Consistent marginals for the spin-½ XXZ J₁–J₂ chain with a Dzyaloshinskii–Moriya term

Each site n ∈ ℤ has a spin Sₙ of length ½ (ħ = 1), and

H = Σₙ [SˣₙSˣₙ₊₁ + SʸₙSʸₙ₊₁ + 2 (SᶻₙSᶻₙ₊₁ + SᶻₙSᶻₙ₊₂) + SˣₙSˣₙ₊₂ + SʸₙSʸₙ₊₂ + SᶻₙSˣₙ₊₁ − SˣₙSᶻₙ₊₁].

Bound the ground-state energy per site, e, by requiring a cluster's density matrix to look translation invariant.

Gaps and percentages come from the printed, rounded numbers, unless stated otherwise.

On S₁…S₅, sharing each term equally among its copies gives

K = (1/4) (Sˣ₁Sˣ₂ + Sʸ₁Sʸ₂ + Sˣ₂Sˣ₃ + Sʸ₂Sʸ₃ + Sˣ₃Sˣ₄ + Sʸ₃Sʸ₄ + Sˣ₄Sˣ₅ + Sʸ₄Sʸ₅ + Sᶻ₁Sˣ₂ − Sˣ₁Sᶻ₂ + Sᶻ₂Sˣ₃ − Sˣ₂Sᶻ₃ + Sᶻ₃Sˣ₄ − Sˣ₃Sᶻ₄ + Sᶻ₄Sˣ₅ − Sˣ₄Sᶻ₅) + (1/2) (Sᶻ₁Sᶻ₂ + Sᶻ₂Sᶻ₃ + Sᶻ₃Sᶻ₄ + Sᶻ₄Sᶻ₅) + (1/3) (Sˣ₁Sˣ₃ + Sʸ₁Sʸ₃ + Sˣ₂Sˣ₄ + Sʸ₂Sʸ₄ + Sˣ₃Sˣ₅ + Sʸ₃Sʸ₅) + (2/3) (Sᶻ₁Sᶻ₃ + Sᶻ₂Sᶻ₄ + Sᶻ₃Sᶻ₅),

whose translates add up to H. The lowest of the 32 levels of K is −0.99304. So e ≥ −0.9931 (bounds are verified and rounded outwards). Averaged over translations, the true state has the same reduced density matrix (marginal) on S₁…S₄ and S₂…S₅, and minimizing ⟨K⟩ under that condition raises the bound to −0.9385. To see what matters, each row below requires one more operator to have the same mean on all its copies in the cluster. Each was picked for its gain and simplicity, from up to 13 tried at that step.

operator | copies' means in the previous optimal density matrix | e ≥ | part of the full gain so far | lost if only this row is dropped (from unrounded values)
SˣₙSˣₙ₊₁ + SʸₙSʸₙ₊₁ | −0.14, −0.04, −0.04, −0.14 | −0.9761 | 31% | 27%
SᶻₙSᶻₙ₊₂ | −0.145, −0.193, −0.145 | −0.9682 | 46% | 35%
SᶻₙSˣₙ₊₁ | −0.149, −0.115, −0.142, −0.121 | −0.9621 | 57% | 3%
SᶻₙSˣₙ₊₁ − SˣₙSᶻₙ₊₁ | −0.265, −0.273, −0.248, −0.295 | −0.9487 | 81% | 21%
SˣₙSˣₙ₊₂ | −0.125, −0.151, −0.125 | −0.9432 | 91% | 10%

The multipliers of these conditions add terms that cancel between translates. Rounded, they give the certificate

K′ = 0.18 (Sˣ₁Sˣ₂ + Sʸ₁Sʸ₂) + 0.32 (Sˣ₂Sˣ₃ + Sʸ₂Sʸ₃) + 0.32 (Sˣ₃Sˣ₄ + Sʸ₃Sʸ₄) + 0.18 (Sˣ₄Sˣ₅ + Sʸ₄Sʸ₅) + 0.5 Sᶻ₁Sᶻ₂ + 0.5 Sᶻ₂Sᶻ₃ + 0.5 Sᶻ₃Sᶻ₄ + 0.5 Sᶻ₄Sᶻ₅ + 0.34 (Sˣ₁Sˣ₃ + Sʸ₁Sʸ₃) + 0.32 (Sˣ₂Sˣ₄ + Sʸ₂Sʸ₄) + 0.34 (Sˣ₃Sˣ₅ + Sʸ₃Sʸ₅) + 1.16 Sᶻ₁Sᶻ₃ − 0.32 Sᶻ₂Sᶻ₄ + 1.16 Sᶻ₃Sᶻ₅ + 0.44 (Sᶻ₂Sˣ₃ − Sˣ₂Sᶻ₃) + 0.76 (Sᶻ₃Sˣ₄ − Sˣ₃Sᶻ₄) − 0.2 (Sᶻ₄Sˣ₅ − Sˣ₄Sᶻ₅) − 0.2 Sᶻ₁Sˣ₂ + 0.3 Sᶻ₂Sˣ₃ − 0.3 Sᶻ₃Sˣ₄ + 0.2 Sᶻ₄Sˣ₅ + 0.2 Sˣ₁Sˣ₃ − 0.4 Sˣ₂Sˣ₄ + 0.2 Sˣ₃Sˣ₅.

The lowest of the 32 levels of K′ is −0.9435. So e ≥ −0.9435. The last row's −0.9432 uses the multipliers before rounding, and the full −0.9385 uses all the conditions, in separate certificates.

Matrix-product states of bond dimension χ give e ≤ −0.776 (χ = 2), −0.843 (χ = 4), −0.866 (χ = 8), −0.870 (χ = 16) and −0.871 (χ = 32). The best product state found has −0.679, so the correlation energy is about 0.192. The table's three lower bounds impose no condition, equal means for the terms of H, and equal marginals. The gap from the third to −0.871 is given relative to the correlation energy.

cluster | states | no condition | terms of H | marginals | gap | time
S₁S₂S₃ | 8 | −1.134 | −1.134 | −1.131 | 135% | 0.3 s
S₁…S₄ | 16 | −1.180 | −1.131 | −1.131 | 135% | 0.02 s
S₁…S₅ | 32 | −0.9931 | −0.949 | −0.9385 | 35% | 0.04 s
S₁…S₆ | 64 | −1.012 | −0.9432 | −0.934 | 33% | 0.2 s
S₁…S₇ | 128 | −0.951 | −0.916 | −0.907 | 19% | 3 s

Hence −0.907 ≤ e ≤ −0.871. The lower bound comes from the marginals on S₁…S₇, by a separate certificate that is not printed. On S₁…S₇, operators outside H close 20% of the gap left at −0.916.

uncertified mean | optimum on 5 spins | on 7 | trial state
SˣₙSˣₙ₊₁ + SʸₙSʸₙ₊₁ | −0.089 | −0.086 | −0.087
SᶻₙSᶻₙ₊₁ | −0.034 | −0.034 | −0.036
SˣₙSˣₙ₊₂ + SʸₙSʸₙ₊₂ | −0.210 | −0.199 | −0.178
SᶻₙSᶻₙ₊₂ | −0.145 | −0.139 | −0.133
SᶻₙSˣₙ₊₁ − SˣₙSᶻₙ₊₁ | −0.281 | −0.276 | −0.269
SᶻₙSˣₙ₊₁ | −0.141 | −0.138 | −0.134
SˣₙSˣₙ₊₂ | −0.135 | −0.127 | −0.114

The optimum has entropy 1.13 bits on S₁…S₅ but 1.50 on S₁…S₄, a drop that no translation-invariant state can have. On S₁…S₇ the drop is 0.38 bits.

With coefficient g on O = SᶻₙSˣₙ₊₁ − SˣₙSᶻₙ₊₁, equal marginals within S₁…S₆ and freshly optimized trial states with χ ≤ 16 give:

g | e ≥ | e ≤ | product state | gap | ⟨O⟩ at the optimum | in the trial state
0.25 | −0.742 | −0.690 | −0.515 | 30% | −0.152 | −0.189
0.5 | −0.797 | −0.743 | −0.562 | 30% | −0.257 | −0.233
1 | −0.934 | −0.870 | −0.679 | 34% | −0.286 | −0.269
1.5 | −1.081 | −1.009 | −0.798 | 34% | −0.300 | −0.285
2 | −1.233 | −1.154 | −0.918 | 33% | −0.308 | −0.293